Handy–Bessis bounds for the potential 1/r − r² + 2r³ (two dimensions, ℓ = 1)

A particle in two dimensions has H = ½p² + V(r), with V = 1/r − r² + 2r³ and ħ = m = 1. Its angular momentum is ℓ = 1. Bound the lowest level of this sector, E₀.

Bounds, including derived ones, are rounded outwards (lower ones down, upper ones up). Widths and widening factors come from the printed numbers.

The reduced radial function u obeys −0.5u″ + Uu = Eu, with U = 0.375r⁻² + r⁻¹ − r² + 2r³, and vanishes at the origin like r^(3/2). The lowest state has no node, so μₜ = ∫rᵗ Gu dr, with G = r^(3/2), are the moments of a positive measure. For a test function Gh, (H − E)Gh = GR with
  R = −0.5h″ − 1.5r⁻¹h′ + (2r³ − r² + r⁻¹ − E)h.
At E = E₀, ∫GRu dr = 0. Taking h = rᵗ gives
  2μₜ₊₃ − μₜ₊₂ − Eμₜ + μₜ₋₁ − 0.5t(t + 2)μₜ₋₂ = 0
With μ₀ = 1, in terms of E, μ₁, μ₋₁ and μ₂,
  μ₃ = 0.5E − 0.5μ₋₁ + 0.5μ₂
  μ₄ = −0.5 + 0.25E + 0.5Eμ₁ + 0.5μ₋₁ + 0.25μ₂
  μ₅ = 1.75 + 0.125E − 0.5μ₁ + 0.25Eμ₁ + 0.25μ₋₁ + 0.125μ₂ + 0.5Eμ₂
  μ₆ = (14 + E + 4E² + 56μ₁ + 2Eμ₁ + 2μ₋₁ − 4Eμ₋₁ − 7μ₂ + 8Eμ₂)/16

Their Hankel matrix must be positive, also when weighted by r⁻¹. For instance,
  μ₁μ₃ − μ₂² = 0.5Eμ₁ + 0.5μ₁μ₂ − 0.5μ₁μ₋₁ − μ₂² ≥ 0
  μ₂μ₄ − μ₃² = −0.25E² − 0.5μ₂ − 0.25Eμ₂ + 0.5Eμ₋₁ + 0.5Eμ₁μ₂ + μ₂μ₋₁ − 0.25μ₋₁² ≥ 0
Where that fails, some h has R > 0, which the integral above forbids at E₀. At E = 3.5,
  h = r³ − 10r + 13.5
  h′ = 3r² − 10
  h″ = 6r
  R = 2r⁶ − r⁵ − 20r⁴ + 33.5r³ − 12.5r² + 27.5r − 57.25 + 28.5r⁻¹
R is positive for r > 0, with minimum 0.72 at r ≈ 0.961. As h > 0 too, the local energy E + R/h exceeds E, and E₀ > 3.5 (Barta).
At E = 5,
  h = r⁵ + 200r⁴ − 1200r³ + 2330r² − 1320r − 290
  h′ = 5r⁴ + 800r³ − 3600r² + 4660r − 1320
  h″ = 20r³ + 2400r² − 7200r + 4660
  R = 2r⁸ + 399r⁷ − 2600r⁶ + 5855r⁵ − 5969r⁴ + 6922.5r³ − 14960r² + 17930r − 9190 + 1690r⁻¹
R is positive for r > 0, with minimum 6.0 at r ≈ 1.33. Here h changes sign at r ≈ 1.77. Kept only where h < 0, so that hR < 0, the test function is a trial state of energy below E, so E₀ < 5.
The table has the best bounds found as more moments are used, each with an exactly checked h. Diagonalization guides the search for E. The interval's width is relative to the first excitation energy in this sector, E₁ − E₀ ≈ 4.94.

moments up to | matrix size | E₀ | width | seconds
r⁴ | 3 | ≥ 1.6 | — | 0.02
r⁶ | 4 | ≥ 3.8 | — | 0.02
r⁸ | 5 | [4.12, 4.88] | 0.15 | 0.03
r¹⁰ | 6 | [4.45, 4.62] | 0.034 | 0.03
r¹² | 7 | [4.522, 4.561] | 0.0079 | 0.04
r¹⁴ | 8 | [4.524, 4.5334] | 0.0019 | 0.06
r¹⁶ | 9 | [4.53159, 4.5334] | 3.7×10⁻⁴ | 0.06
r²⁰ | 11 | [4.531906, 4.531957] | 1.0×10⁻⁵ | 0.1
r²⁴ | 13 | [4.5319228, 4.53192417] | 2.8×10⁻⁷ | 0.2

With moments up to r¹⁰: leaving out the matrix weighted by r⁻¹ widens the interval to [4.39, 4.62], by a factor of 1.4. Any positive factor may multiply both the measure and the test function, which changes the recursion. With moments up to r¹⁰, and factors scaled to the diagonalized state's size:

factor | E₀ | width
exp(−r) | [4.505, 4.68] | 0.035
exp(−2r) | [4.44, 4.571] | 0.027
exp(−5r) | [4.44, 4.60] | 0.032
exp(−0.4r²) | [4.525, 4.574] | 0.0099
exp(−r²) | [4.5282, 4.5336] | 0.0011
exp(−2r²) | [4.5275, 4.556] | 0.0058

With the factor exp(−r²),
  R = −0.5h″ + (2r − 1.5r⁻¹)h′ + (2r³ − 3r² + 4 + r⁻¹ − E)h
  2μₜ₊₃ − 3μₜ₊₂ + [2(t + 2) − E]μₜ + μₜ₋₁ − 0.5t(t + 2)μₜ₋₂ = 0
At E = 4.52,
  h = r⁵ − 4.2r⁴ + 3.6r³ − 0.7r² + 4.8r + 7.5
  h′ = 5r⁴ − 16.8r³ + 10.8r² − 1.4r + 4.8
  h″ = 20r³ − 50.4r² + 21.6r − 1.4
  R = 2r⁸ − 11.4r⁷ + 19.8r⁶ − 2.72r⁵ − 18.716r⁴ − 1.372r³ + 29.064r² − 20.596r + 3.7 + 0.3r⁻¹
R is positive for r > 0, with minimum 0.010 at r ≈ 0.601. Also h > 0, so E₀ > 4.52.
At E = 4.6,
  h = r³ − r² − 1.83r − 2.6
  h′ = 3r² − 2r − 1.83
  h″ = 6r − 2
  R = 2r⁶ − 5r⁵ − 0.66r⁴ + 5.69r³ + 5.4r² − 11.062r + 3.73 + 0.145r⁻¹
R is positive for r > 0, with minimum 0.023 at r ≈ 0.729. Here h changes sign at r ≈ 2.29, so E₀ < 4.6.

moments up to | E₀ with this factor | width | seconds
r⁴ | ≥ 4.18 | — | 0.02
r⁶ | [4.20, 4.59] | 0.079 | 0.03
r⁸ | [4.524, 4.59] | 0.013 | 0.04
r¹⁰ | [4.5282, 4.5336] | 0.0011 | 0.04
r¹² | [4.53167, 4.53217] | 1.0×10⁻⁴ | 0.05
r¹⁴ | [4.531908, 4.531958] | 1.0×10⁻⁵ | 0.07
r¹⁶ | [4.5319195, 4.5319251] | 1.1×10⁻⁶ | 0.06
r²⁰ | [4.53192364, 4.53192371] | 1.4×10⁻⁸ | 0.1

Let E* be the lowest level for ℓ = 2. With test functions r^(5/2) exp(−r²) h,
  R = −0.5h″ + (2r − 2.5r⁻¹)h′ + (2r³ − 3r² + 6 + r⁻¹ − E)h
  2μₜ₊₃ − 3μₜ₊₂ + [2(t + 3) − E]μₜ + μₜ₋₁ − 0.5t(t + 4)μₜ₋₂ = 0
  μ₃ = −3 + 0.5E − 0.5μ₋₁ + 1.5μ₂
  μ₄ = −5 + 0.75E − 4μ₁ + 0.5Eμ₁ + 0.5μ₋₁ + 2.25μ₂
  μ₅ = −4.5 + 1.125E − 6.5μ₁ + 0.75Eμ₁ + 0.75μ₋₁ − 1.625μ₂ + 0.5Eμ₂
At E = 6.43,
  h = r⁵ − 3r⁴ − 1.3r³ + 4r² + 2.82r + 14.55
  h′ = 5r⁴ − 12r³ − 3.9r² + 8r + 2.82
  h″ = 20r³ − 36r² − 7.8r + 8
  R = 2r⁸ − 9r⁷ + 6.4r⁶ + 21.47r⁵ − 28.07r⁴ − 12.101r³ + 17.33r² + 22.0774r − 27.4365 + 7.5r⁻¹
R is positive for r > 0, with minimum 0.012 at r ≈ 1.28. Also h > 0, so E* > 6.43.
At E = 6.56,
  h = r³ + 10r² − 23r − 13
  h′ = 3r² + 20r − 23
  h″ = 6r + 20
  R = 2r⁶ + 17r⁵ − 76r⁴ + 48.44r³ + 74.4r² − 33.62r − 75.72 + 44.5r⁻¹
R is positive for r > 0, with minimum 0.18 at r ≈ 0.856. Here h changes sign at r ≈ 2.32, so E* < 6.56.
Moments up to r²⁰ put E* in [6.44015409, 6.44015415], and E* − E₀ in [1.90823038, 1.90823051].